Closed-form bounds for the diphenylmethyl radical in the Hubbard model

The molecule is C₁₃H₁₁, with the SMILES [CH](c1ccccc1)c1ccccc1. Its 13 carbons, numbered in that order, have one π orbital each, and the 14 bonds are 1–2–…–7, 8–9–10–11–12–13, 1–8, 2–7 and 8–13. The Hamiltonian is H = −t Σ hᵢⱼ + U Σ nᵢ↑nᵢ↓, where hᵢⱼ = Σσ (c†ᵢσ cⱼσ + h.c.) hops along a bond. Here t = 1 and U = 3, so energies are in units of t.

We bracket E₀, the lowest energy of this finite lattice model with 13 π electrons, from the bond graph and its spectrum. Working figures are rounded, while bounds come from interval arithmetic.

Bounds are rounded outwards (lower ones down, upper ones up), and working figures to the nearest. Gaps and percentages come from the printed bounds, and a percentage after “at least” is rounded down.

The graph is bipartite, with the seven atoms 1, 3, 5, 7, 9, 11 and 13 on one sublattice and six on the other, so by Lieb's theorem the ground state has spin 1/2. Its adjacency matrix A has one zero eigenvalue, and the others are ±x, where y = x² solves y⁶ − 14y⁵ + 74y⁴ − 188y³ + 245y² − 158y + 40 = 0. So x = 2.23607, 2, 1.41421 and 1 (three times). Dropping the repulsion gives E₀ ≥ −2Σx ≥ −17.301.

Langer and Mattis's bound splits H − 9.75 by spin, into two copies of Tσ + 0.75Σsᵢ(nᵢσ − ½), where Tσ is one spin's hopping and sᵢ = 2nᵢ,−σ − 1 = ±1 is conserved. With s the diagonal matrix of those signs, each is at least −½tr√(A² + 0.5625 − 0.75(As + sA)). Changing sign on one sublattice reverses only the last term, so by concavity it can be dropped:
E₀ ≥ 9.75 − tr√(A² + 0.5625) ≈ 9.75 − 2(2.3585 + 2.1360 + 1.6008 + 3×1.2500) − 0.75 = −10.6906, and the certified bound is E₀ ≥ −10.691.

Counting closed walks avoids the eigenvalues. From tr A² = 28, Jensen's inequality gives E₀ ≥ 9.75 − 13√(28/13 + 0.5625) ≥ −11.676. The graph has 14 bonds, 17 two-bond paths, 20 three-bond paths, two three-armed stars and two 6-cycles, so tr A⁴ = 2×14 + 4×17 = 96 and tr A⁶ = 2×14 + 12×17 + 6×20 + 12×2 + 12×2 = 400. The Gauss rule with these moments of y = x² has nodes at the roots of 29y² − 157y + 124, 0.960 and 4.454, with weights 8.558 and 4.442. It can only overestimate √(y + 0.5625), whose fourth derivative is negative, so E₀ ≥ −10.759, which recovers 93% of the 0.985 that Jensen lost.

For upper bounds, let the two spins fill the negative levels of −A with opposite staggered potentials ±Δ. At Δ = 0.9, with ω = √(x² + Δ²), each eigenvalue ±x contributes −x²/ω to the hopping energy and Δ/ω to the total staggered moment.

x | eigenvalues | ω | x²/ω | Δ/ω
2.23607 | 2 | 2.41040 | 2.07435 | 0.37338
2.00000 | 2 | 2.19317 | 1.82384 | 0.41036
1.41421 | 2 | 1.67630 | 1.19310 | 0.53690
1.00000 | 6 | 1.34536 | 0.74330 | 0.66897
0.00000 | 1 | 0.90000 | 0.00000 | 1.00000

The hopping energy is −14.64238, and the moment per atom is m = 0.588854. Each atom's double occupancy is (1 − mᵢ²)/4, and uneven moments only lower the total, so this spin-density wave's repulsion is at most 9.75(1 − m²) ≈ 6.36920, and E₀ ≤ −8.273. A self-consistent unrestricted determinant reaches −8.296, with |n↑ − n↓| = 0.68 (1), 0.59 (3, 7, 9, 13), 0.57 (5, 11), 0.56 (4, 6, 10, 12) and 0.47 (2, 8) on the atoms in brackets.

A product of singlets puts the six-electron ground state on the hexagons {2, 3, 4, 5, 6, 7} and {8, 9, 10, 11, 12, 13} (at most −4.4333 each), and leaves one electron on atom 1. The other two bonds average to zero, so E₀ ≤ −8.866.

With the product of singlets, −10.691 ≤ E₀ ≤ −8.866, a gap of 21% of that state's binding energy from separate atoms. A matrix-product state of bond dimension 200 reaches −9.683, so at least 44% of that gap is on the upper side. Redoing the closed-form constructions at other U gives:

U | E₀ ≥ | ≤ spin-density wave | ≤ product of singlets | gap to the best of these
0.5 | −15.874 | −15.685 | −14.550 | 1.2%
1 | −14.589 | −14.080 | −13.202 | 3.6%
2 | −12.414 | −10.929 | −10.818 | 14%
4 | −9.321 | −6.512 | −7.337 | 27%
8 | −5.973 | −3.432 | −4.096 | 46%
16 | −3.334 | −1.741 | −2.120 | 57%